Stability against breakup of p μ⁺ K⁻ μ⁻

Four point charges move in continuous three-dimensional space, with H = Σ pᵢ²/2mᵢ + Σᵢ<ⱼ qᵢqⱼ/rᵢⱼ and ħ = 1. Particles 1 to 4 are p, K⁻, μ⁺, μ⁻, with charges +1, −1, +1, −1 and masses 8.88, 4.672, 1, 1 in muon masses, so that energies are in muonic hartree. Only Coulomb forces act, and nothing decays. E is the bottom of the spectrum, at zero total momentum. Labels such as 12 name groups of particles. Is there a bound state, and by how much?

All bounds are rounded outwards (lower ones down, upper ones up). Percentages come from the printed numbers and, except the first trial function's, are rounded down.

By the HVZ theorem the continuum starts at the lowest breakup into two fragments. A trial energy proves binding only against lower bounds on those. A fragment with no attraction counts as 0, and a pair with attraction −g/r and ν = 1/mᵢ + 1/mⱼ has −g²/(2ν). Triples are bounded below by a verified local energy (Barta) or by their pairs. Upper bounds come from Gaussians or from their own breakups. Rounded outwards:
12 (p K⁻): g = 1, ν = 1/8.88 + 1/4.672, energy [−1.530673, −1.530672]
14 (p μ⁻): g = 1, ν = 1/8.88 + 1, energy [−0.449393, −0.449392]
23 (K⁻ μ⁺): g = 1, ν = 1/4.672 + 1, energy [−0.411848, −0.411847]
34 (μ⁺ μ⁻): g = 1, ν = 2, energy −0.25
123 (p K⁻ μ⁺): [−1.533640, −1.530672], not shown to be below its pair 12
124 (p K⁻ μ⁻): [−1.533440, −1.530672], not shown to be below its pair 12
134 (p μ⁺ μ⁻): [−0.450145, −0.449392], not shown to be below its pair 14
234 (K⁻ μ⁺ μ⁻): [−0.412580, −0.411847], not shown to be below its pair 23

The breakups are:
fragments | their charges | energy
12 + 34 | 0, 0 | [−1.780673, −1.780672]
124 + 3 | −1, +1 | [−1.533440, −1.530672]
123 + 4 | +1, −1 | [−1.533640, −1.530672]
14 + 23 | 0, 0 | [−0.861241, −0.861239]
134 + 2 | +1, −1 | [−0.450145, −0.449392]
234 + 1 | −1, +1 | [−0.412580, −0.411847]
13 + 24 | +2, −2 | 0
The lowest is 12 + 34.

A first trial function is exp(−Σ aᵢⱼrᵢⱼ²), with a₁₂ = 2.7, a₁₄ = 0.0015, a₂₃ = 0.0013, a₃₄ = 0.070 and the rest zero. Its kinetic energy is (3/2)Σaν ≈ (3/2)(2.7 × 0.3267 + 0.0015 × 1.113 + 0.0013 × 1.214 + 0.070 × 2) ≈ 1.538. Each ⟨1/r⟩ is √(8/(πΩ)), where Ω is the pair's resistance in a network of conductances aᵢⱼ: Ω₁₂ = 0.3703, Ω₁₃ = 361.3, Ω₁₄ = 360.3, Ω₂₃ = 361.3, Ω₂₄ = 360.3, Ω₃₄ = 14.15. The potential energy is −2.622 + 0.08395 − 0.08407 − 0.08395 + 0.08407 − 0.4242 ≈ −3.046. The total, about −1.508, is 15% short of −1.780673.

Sums of such Gaussians, with every aᵢⱼ locally optimized as a random search adds terms, under a growing cap on their widths, give in ball arithmetic the upper bounds U. Margins are relative, and rounded down.
Gaussians | U | margin below −1.780673 | seconds
1 | −1.5087 | −15.3% | 0.07
3 | −1.7241 | −3.18% | 0.2
8 | −1.7752 | −0.308% | 0.6
20 | −1.780087 | −0.0330% | 1.6
60 | −1.780562 | −0.00624% | 3.4
200 | −1.780622 | −0.00287% | 12

The best U stays 5.0×10⁻⁵ above the fragments' upper bound, with ⟨r₂₄⟩ = 120 in the last trial state. So no binding is found, though these bounds don't exclude it. A separate splitting of H into triples gives E ≥ −1.7962, so the binding energy is at most 0.0156.